Matching powers in a factorization for a sextic double well

(a) A particle on the line has H = −d²/dx² + V with V = 4x⁶ + 2x³ − 23x²/4 (ħ²/2m = 1). E₀ is its lowest energy. Choose the factorization so as to cancel as much of V as possible. Does it give E₀ exactly?
(b) As in (a), with V = 4x⁶ + 12x³ − 23x²/4.

Bounds are rounded outwards (lower ones down, upper ones up). Gaps and percentages come from the rounded numbers as printed.

(a) For real W(x), integrating ‖ψ′ + Wψ‖² by parts gives H = A†A + U, with A = d/dx + W and U = V + W′ − W². As A†A ≥ 0, E₀ ≥ inf U, and a number lies under U if the difference can be written with no negative term. Take W = ax³ + bx² + kx + s, and cancel the coefficients in U of
  x⁶: 4 − a² = 0, take a = 2
  x⁵: −2ab = −4b = 0, so b = 0
  x⁴: −2ak − b² = −4k = 0, so k = 0
  x³: −2as − 2bk + 2 = 2 − 4s = 0, so s = 1/2

With W = 2x³ + 1/2,
  W′ = 6x² and W² = 4x⁶ + 2x³ + 1/4
  U = x²/4 − 1/4
  U + 1/4 = x²/4 ≥ 0
so E₀ ≥ −1/4 = −0.25, though not with equality, as U isn't constant.

It pays to cancel less. For W = 199x³/100 + 11/25,
  W′ = 597x²/100 and W² = 39601x⁶/10000 + 2189x³/1250 + 121/625
  U = 399x⁶/10000 + 311x³/1250 + 11x²/50 − 121/625
  U + 121/625 = 399x⁶/10000 + 311x³/1250 + 11x²/50 = (399/10000)x²(x² − 4/3)² + (133/1250)x²(x + 311/266)² + 289x²/79800 ≥ 0
so E₀ ≥ −121/625 > −0.194.

Upper bound. The mean energy of any trial state is at least E₀. Take ψ = φ = e^(−x²), so that ψ′/φ = −2x. Averaging over the normalized φ², x is Gaussian with mean 0 and variance 1/4, so ⟨x²⟩ = 1/4, ⟨x³⟩ = 0 and ⟨x⁶⟩ = 15/64. Then
  kinetic = ⟨4x²⟩ = 1
  potential = ⟨4x⁶ + 2x³ − 23x²/4⟩ = 15/16 − 23/16 = −1/2
and E₀ ≤ 1 − 1/2 = 1/2 = 0.5.

So −0.194 ≤ E₀ ≤ 0.500, a gap of 18% of the zero-point energy (3.85). Numerically (uncertified) E₀ ≈ −0.1510. On the same scale the lower bounds −0.250 and −0.194 miss it by 2.6% and 1.1%, and the upper by 17%.

(b) Take W = ax³ + bx² + kx + s, and cancel the coefficients in U of
  x⁶: 4 − a² = 0, take a = 2
  x⁵: −2ab = −4b = 0, so b = 0
  x⁴: −2ak − b² = −4k = 0, so k = 0
  x³: −2as − 2bk + 12 = 12 − 4s = 0, so s = 3

With W = 2x³ + 3,
  W′ = 6x² and W² = 4x⁶ + 12x³ + 9
  U = x²/4 − 9
  U + 9 = x²/4 ≥ 0
so E₀ ≥ −9, though not with equality, as U isn't constant.

It pays to cancel less. For W = 2x³ − 9x/500 + 147/50,
  W′ = 6x² − 9/500 and W² = 4x⁶ − 9x⁴/125 + 294x³/25 + 81x²/250000 − 1323x/12500 + 21609/2500
  U = 9x⁴/125 + 6x³/25 + 62419x²/250000 + 1323x/12500 − 10827/1250
  U + 871/100 = (9/125)(x² + 5x/3 + 1/4)² + (3419/250000)(x + 5730/3419)² + 1501/273520 ≥ 0
so E₀ ≥ −871/100 = −8.71.

Upper bound. Take ψ = φ = e^(−4(x + 9/8)²), so that ψ′/φ = −8x − 9. Averaging over the normalized φ², x is Gaussian with mean −9/8 and variance 1/16, so ⟨x⟩ = −9/8, ⟨x²⟩ = 85/64, ⟨x³⟩ = −837/512 and ⟨x⁶⟩ = 984381/262144. Then
  kinetic = ⟨64x² + 144x + 81⟩ = 85 − 162 + 81 = 4
  potential = ⟨4x⁶ + 12x³ − 23x²/4⟩ = 984381/65536 − 2511/128 − 1955/256 = −801731/65536
and E₀ ≤ 4 − 801731/65536 < −8.23.

So −8.71 ≤ E₀ ≤ −8.23, a gap of 5.7% of the zero-point energy (8.49). Numerically (uncertified) E₀ ≈ −8.690. On the same scale the lower bounds −9.00 and −8.71 miss it by 3.7% and 0.24%, and the upper by 5.4%.